Ground-state bootstrap of a Hénon–Heiles potential with quartic confinement

On the whole of ℝ², with ħ = 1, H = ½(p_x² + p_y²) + V and
  V = 0.5(x² + y²) + 0.5(x²y − y³/3) + 0.25(x⁴ + y⁴).
Bound the ground energy E₀ on both sides.

Bounds, including derived ones, are rounded outwards (lower ones down, upper ones up). Widths and growth factors come from the printed numbers, and keep two significant digits.

Expanded, V = 0.25x⁴ + 0.25y⁴ + 0.5x²y − (1/6)y³ + 0.5x² + 0.5y². The ground state is invariant under x → −x. The partial derivatives of V are
  V_x = x³ + xy + x
  V_y = y³ + 0.5x² − 0.5y² + y
Stationarity, ⟨[H, O]⟩ = 0, gives
  O = xp_x: ⟨p_x²⟩ = ⟨x⁴⟩ + ⟨x²y⟩ + ⟨x²⟩
  O = yp_y: ⟨p_y²⟩ = ⟨y⁴⟩ + 0.5⟨x²y⟩ − 0.5⟨y³⟩ + ⟨y²⟩
  O = p_y: ⟨y³⟩ + 0.5⟨x²⟩ − 0.5⟨y²⟩ + ⟨y⟩ = 0
So E₀ = ⟨ε⟩, with ε = 0.75x⁴ + 0.75y⁴ + 1.25x²y − (5/12)y³ + x² + y².

Every state has ⟨O†O⟩ ≥ 0, and the ground state also has ⟨O†[H, O]⟩ ≥ 0, as O cannot lower its energy. For O = ∂_x + W, with a polynomial W, these are ⟨P⟩ ≥ 0 and ⟨N⟩ ≥ 0, where
  P = xV_x + W² − W_x, N = ½V_xx − 2WV_x + 0.5|∇W|², and likewise in the other variables.

From below:
  O = ∂_x + 1.2x: P₁ = x⁴ + x²y + 2.44x² − 1.2
  O = ∂_y − 0.1 + 1.2y + 0.4x² − 0.1y²: P₂ = 0.16x⁴ − 0.08x²y² + 1.01y⁴ + 1.46x²y − 0.74y³ − 0.08x² + 2.46y² − 0.04y − 1.19
  ε − 0.5P₁ − 0.5P₂ = 0.17x⁴ + 0.04x²y² + 0.245y⁴ + 0.02x²y − (7/150)y³ − 0.18x² − 0.23y² + 0.02y + 1.195
This equals 1.09 + vᵀGv, where the positive pivots of G's Gaussian elimination show that it is a sum of squares:
  v = (y², x², y, 1), G = [0.245, 0.02, −7/300, −0.12; 0.02, 0.17, 0.01, −0.09; −7/300, 0.01, 0.01, 0.01; −0.12, −0.09, 0.01, 0.105], pivots ≈ 0.25, 0.17, 0.0069, 0.0054
Hence E₀ ≥ 1.09.

From above:
  O = ∂_x + 1.7x: N₃ = −3.4x⁴ − 3.4x²y − 1.9x² + 0.5y + 1.945
  O = ∂_y + 1.8y: N₄ = −3.6y⁴ − 1.8x²y + 1.8y³ − 2.1y² − 0.5y + 2.12
  −ε − 0.3N₃ − 0.3N₄ − 0.1V_y = 0.27x⁴ + 0.33y⁴ + 0.31x²y − (67/300)y³ − 0.48x² − 0.32y² − 0.1y − 1.2195
This equals −1.61 + vᵀGv:
  v = (y², x², y, 1), G = [0.33, 0, −67/600, −0.23; 0, 0.27, 0.155, −0.24; −67/600, 0.155, 0.14, −0.05; −0.23, −0.24, −0.05, 0.3905], pivots ≈ 0.33, 0.27, 0.013, 0.0094
Hence E₀ ≤ 1.61.

Give weight 1 to x and y and weight 2 to each momentum. Both conditions, for all O up to a total weight, and stationarity, for products of two such O, form a semidefinite program in the moments. Its least and greatest ⟨H⟩ bound E₀, and its duals are checked exactly. The width between the bounds is relative to the zero-point energy, E₀ − min V ≈ 1.24.

constraints | free moments | lower | upper | width | seconds
⟨V⟩ with position moments only | 8 | −0.0001 | none | — | 0.01
weight 2, without ⟨O†[H, O]⟩ ≥ 0 | 7 | 1.10 | none | — | 0.01
weight 2 (8 operators) | 10 | 1.10 | 1.51 | 0.33 | 0.02
weight 3 (16 operators) | 20 | 1.2348 | 1.2458 | 0.0089 | 0.04
weight 4 (30 operators) | 30 | 1.2360200 | 1.236124 | 8.4×10⁻⁵ | 0.1
weight 5 (50 operators) | 48 | 1.23602377 | 1.23602384 | 5.6×10⁻⁸ | 0.5

Trial states give E₀ ≤ 1.2407 (Hartree product) and E₀ ≤ 1.23602378 (44 oscillator states a variable). The bootstrap's upper bound passes the first at weight 4.

With constraints left out at weight 4, each bound's distance from the opposite end of the best interval, [1.23602377, 1.23602378], grows by the factor in brackets:

restriction | lower | upper
momenta appear in no product | 1.2316 (×1200) | 1.47 (×2300)
no product of two momenta | 1.235996 (×7.3) | 1.23618 (×1.6)
no O above weight 2 mixes variables | 1.235961 (×17) | 1.2374 (×14)
no O of weight 4 acts on x | 1.23572 (×80) | 1.2399 (×39)
no O of weight 4 acts on y | 1.23550 (×140) | 1.2411 (×51)

The same constraints bound other means. The further columns are uncertified.

mean of | certified at weight 4 | a loose optimum at weight 2, without ⟨O†[H, O]⟩ ≥ 0 | Hartree product state
y | [−0.00756, −0.00740] | 0 within 10⁻⁴ | −0.0069
x² | [0.35979, 0.36000] | 0.4196 | 0.36
y² | [0.35837, 0.35863] | 0.42 | 0.36
x²y² | [0.13012, 0.13039] | 0.18 | 0.13
x⁴ | [0.36667, 0.36701] | 0.1761 | 0.36
p_x² | [0.70513, 0.70528] | 0.60 | 0.71

The loose optimum has ⟨x⁴⟩/⟨x²⟩² = 1.00, as if |x| took a single value, while the true ratio is in [2.829, 2.836]. The covariance of x² and y² is in [0.00101, 0.00146], so they are correlated. O = x − 0.14xy − 0.04x³ has zero mean, ⟨O[H, O]⟩ ≤ 0.4672 and ⟨O²⟩ ≥ 0.3395, so E₁ − E₀ ≤ 1.377 (diagonalization gives 1.375).